Bound states of a tree with seven attractive vertices and three leads

The wires are AC, CD, CE, CF, DG, GH of length 1; AB, FI of length 2. Half-infinite leads start at A (two of them) and C. A continuous ψ has the energy ∫ψ′² + Σαψ(vertex)², with α = −2 at A, B, D, F, G, H and I; α = 0 at C and E. Count the levels λ = −κ² below the continuum, and bound them.

Bounds on λ and κ are rounded outwards (lower ones down, upper ones up), and for the supersolution κ coth κℓ is rounded down and κ/sinh κℓ up. Percentages and factors come from the printed bounds, and are rounded up.

For given vertex values, named after the vertices, the least energy is approached with ψ linear on the wires and nearly constant on the leads:

−A²/2 − 3B²/2 + 4C² + E² − F²/2 − H² − 3I²/2 − AB − 2AC − 2CD − 2CE − 2CF − 2DG − FI − 2GH
= −(3/2)(B + A/3)² − (1/3)(A + 3C)² + (E − C)² − (H + G)² + (G − D)² − (D + C)² + 7(C − F/7)² − (9/14)(F + 7I/9)² − (10/9)I².

With six negative squares, there are exactly six negative levels.

Cutting every wire at its midpoint lowers all levels, and forcing ψ = 0 at a vertex's neighbours raises the lowest. Either way, each attractive vertex is left at the centre of a star, whose κ solves one equation.

vertex | cut star | pinned star
A | κ[2 + tanh(κ/2) + tanh(κ)] = 2, κ ≤ 0.685 | κ[2 + coth(κ) + coth(2κ)] = 2, κ ≥ 0.224
B, I | κ[tanh(κ)] = 2, κ ≤ 2.066 | κ[coth(2κ)] = 2, κ ≥ 1.99
D, G | κ[2 tanh(κ/2)] = 2, κ ≤ 1.544 | unbound: Σ1/ℓ = 2 ≥ 2
F | κ[tanh(κ/2) + tanh(κ)] = 2, κ ≤ 1.362 | κ[coth(κ) + coth(2κ)] = 2, κ ≥ 0.742
H | κ[tanh(κ/2)] = 2, κ ≤ 2.4 | κ[coth(κ)] = 2, κ ≥ 1.91

So −5.76 ≤ λ₁ ≤ −3.96.

For given vertex values, the least energy plus κ²∫ψ² is a quadratic form. Its matrix Q has the diagonal α + κ×(leads) + Σκ coth κℓ and the off-diagonals −κ/sinh κℓ. At κ = 2.07, (κ coth κℓ, κ/sinh κℓ) is (2.136, 0.531) for ℓ = 1; (2.071, 0.066) for ℓ = 2. Rounded down and applied to (1, 1, 1, 4, 1, 1, 13, 51, 1), Q gives

A: 6.347×1 − 0.066×1 − 0.531×1 = 5.75
B: 0.071×1 − 0.066×1 = 0.005
C: 10.614×1 − 0.531×(1 + 4 + 1 + 1) = 6.897
D: 2.272×4 − 0.531×(1 + 13) = 1.654
E: 2.136×1 − 0.531×1 = 1.605
F: 2.207×1 − 0.531×1 − 0.066×1 = 1.61
G: 2.272×13 − 0.531×(4 + 51) = 0.331
H: 0.136×51 − 0.531×13 = 0.033
I: 0.071×1 − 0.066×1 = 0.005

Such a positive vector with no negative row (a supersolution) makes Q positive semidefinite, so λ₁ ≥ −4.2849. In general Q has one negative pivot for each level below −κ². Take the pivots from A to I.

At κ = 2.066 they are 6.33, 0.066, 10.6, 2.24, 2.11, 2.17, 2.14, 0.0012, 0.065, and at 2.065 the negative one is H's −6.6×10⁻⁶, so −4.2684 ≤ λ₁ ≤ −4.2642.
At κ = 2.002 they are 6.08, 0.0025, 10.2, 2.12, 2.05, 2.05, 2.01, −0.075, 0.00073, and at 2.001 the negative ones are H's −0.076 and I's −0.00028, so −4.0081 ≤ λ₂ ≤ −4.0040.
At κ = 2 they are 6.08, 0.00046, 10.2, 2.12, 2.04, 2.05, 2.01, −0.077, −0.0013, and at 1.999 the negative ones are B's −0.00054, H's −0.078 and I's −0.0023, so −4.0000 ≤ λ₃ ≤ −3.9960.
At κ = 1 they are 2.35, −0.995, 5.95, 0.504, 1.16, 0.180, −1.14, −0.054, 0.015, and at 0.999 the negative ones are B's −1.0, G's −1.2, H's −0.061 and I's −0.12, so −1.0000 ≤ λ₄ ≤ −0.9980.
At κ = 0.746 they are 1.50, −1.26, 4.94, 0.189, 0.860, −0.433, −1.94, −0.392, 0.010, and at 0.745 the negative ones are B's −1.3, F's −0.44, G's −2.0, H's −0.40 and I's −0.0069, so −0.5566 ≤ λ₅ ≤ −0.5550.
At κ = 0.212 they are −0.031, 6.02, −3.38, 0.321, 1.04, −0.429, −2.02, −0.498, 0.041, and at 0.211 the negative ones are A's −0.034, C's −3.5, F's −0.43, G's −2.2, H's −0.53 and I's −0.076, so −0.04495 ≤ λ₆ ≤ −0.04452.

Against those upper bounds, κ² of the deepest cut stars overstates the binding energies by at most 36%, 6.7%, 6.9%, a factor of 2.4, a factor of 4.3 and a factor of 42, and the supersolution, with κ set just above the numerical ground state's, overstates the first by at most 0.49%.

With R the inverse of the zero-energy form's matrix, changing one α by −1/Rᵥᵥ makes that form singular, and a level passes through zero.

vertex | α | Rᵥᵥ | the count becomes
A | −2 | −21/10 | 5 for α ≥ −32/21 ≈ −1.52
B | −2 | −9/10 | 5 for α ≥ −8/9 ≈ −0.889
C | 0 | 1/10 | 7 for α < −10
D | −2 | −9/10 | 5 for α ≥ −8/9 ≈ −0.889
E | 0 | 11/10 | 7 for α < −10/11 ≈ −0.909
F | −2 | −21/10 | 5 for α ≥ −32/21 ≈ −1.52
G | −2 | 1/10 | 7 for α < −12
H | −2 | −9/10 | 5 for α ≥ −8/9 ≈ −0.889
I | −2 | −9/10 | 5 for α ≥ −8/9 ≈ −0.889